Flux 0 or π in the Hubbard model on the two-leg ladder

Spin-½ electrons move on an infinite one-dimensional lattice with sites A and B in each cell. Each cell's bonds, with the far end's cell offset in brackets, are of two types:
  α (legs): A–A(1), B–B(1)
  β (rungs): A–B
Each site has three bonds.

  H = −Σ_bonds t T_ij + Σ_sites U d_i,

with T_ij = Σ_σ (c†_iσ c_jσ + h.c.), n_i = n_i↑ + n_i↓ and d_i = n_i↑ n_i↓. Here t = 1 and U = 4. In a second model t has the opposite sign on B–B(1) and A–B, in every cell. Which has the lower ground-state energy per site e, at n = 1/4, 1/2, 3/4, 1 and 5/4 electrons per site?

Bounds are rounded outwards (lower ones down, upper ones up), and a tiny safety margin can shift even round values. Gaps come from the printed numbers.

Only the product of signs around a ring matters. The mean diagonal element of the k-th power of the matrix −t_ij sums closed walks of k steps. For k = 2 to 6 it is 3, 0, 19, 0 and 141 in the first model, and 3, 0, 11, 0 and 45 in the second, so rings of four sites tell them apart.

Lower bounds come from Anderson's argument. In a symmetry-averaged state equivalent terms have equal means, so one cell of H − μ Σ n_i has the same mean as any cluster operator h with the same total coefficient for each type of term. That mean is at least the lowest level of h over all particle numbers. All sites are equivalent. In the second model the symmetries may change signs of c, so within a type a hopping on a reversed bond counts with a minus sign. The coefficients are optimized on the sites A0 A1 B1 A2, and then on A0 B0 A1 B1 A2 B2 A3 B3, there with T_ij and S_i·S_j allowed on further pairs (S_i the spin at i), in 5 s a point. Sites are named by position, so B1 is site B of cell 1. Upper bounds are from matrix-product states of bond dimension up to 56. The gap between the two is given relative to the energy that the upper bound gains over uncorrelated sites, filled at random so as to minimize just the on-site terms.

For the first model at n = 3/4, with sites numbered from 1 as listed, the coefficients on four sites, at μ = 0.55, round to
  h = −2(T_12 + T_24)/2 − T_23 + 1.65(d_1 + d_4)/2 + 5.52 d_2 + 0.83 d_3 − 0.28(n_1 + n_4)/2 − 0.68 n_2 − 0.14 n_3.
With 0, 1, 2, … electrons the lowest levels are about 0.00, −2.16, −3.401, −3.408, −3.361, −2.78, −2.17, 0.33, 5.80. The proved minimum gives e ≥ [−3.4079 + 0.55 × 1.5]/2 ≥ −1.292.

The table's other lower bounds, including all those on 8 sites, come from separate certificates that are not shown. Unless stated otherwise, what follows uses the better lower bound in each row.
n | model | lower bound, 4 sites | lower bound, 8 sites | upper bound | uncorrelated sites | gap
1/4 | first | −0.751 | −0.712 | −0.662 | 0 | 7.6%
1/4 | second | −0.751 | −0.560 | −0.521 | 0 | 7.5%
1/2 | first | −1.323 | −1.049 | −0.978 | 0 | 7.3%
1/2 | second | −1.323 | −0.975 | −0.890 | 0 | 9.6%
3/4 | first | −1.292 | −1.068 | −0.952 | 0 | 12%
3/4 | second | −1.292 | −1.097 | −1.002 | 0 | 9.5%
1 | first | −1.001 | −0.776 | −0.705 | 0 | 10%
1 | second | −1.001 | −0.930 | −0.880 | 0 | 5.7%
5/4 | first | −0.292 | −0.068 | 0.048 | 1.000 | 12%
5/4 | second | −0.292 | −0.097 | −0.002 | 1.000 | 9.5%

The second energy minus the first lies, at
  n = 1/4: between −0.560 + 0.662 = 0.102 and −0.521 + 0.712 = 0.191, so the first model is lower.
  n = 1/2: between −0.975 + 0.978 = 0.003 and −0.890 + 1.049 = 0.159, so the first model is lower.
  n = 3/4: between −1.097 + 0.952 = −0.145 and −1.002 + 1.068 = 0.066, so these bounds do not decide. The trial energies differ by −0.05.
  n = 1: between −0.930 + 0.705 = −0.225 and −0.880 + 0.776 = −0.104, so the second model is lower.
  n = 5/4: between −0.097 − 0.048 = −0.145 and −0.002 + 0.068 = 0.066, so these bounds do not decide. The trial energies differ by −0.05.
The 4-site bound has no ring in it, so it cannot tell the models apart. By continuity the two energies cross between n = 1/2 and 1.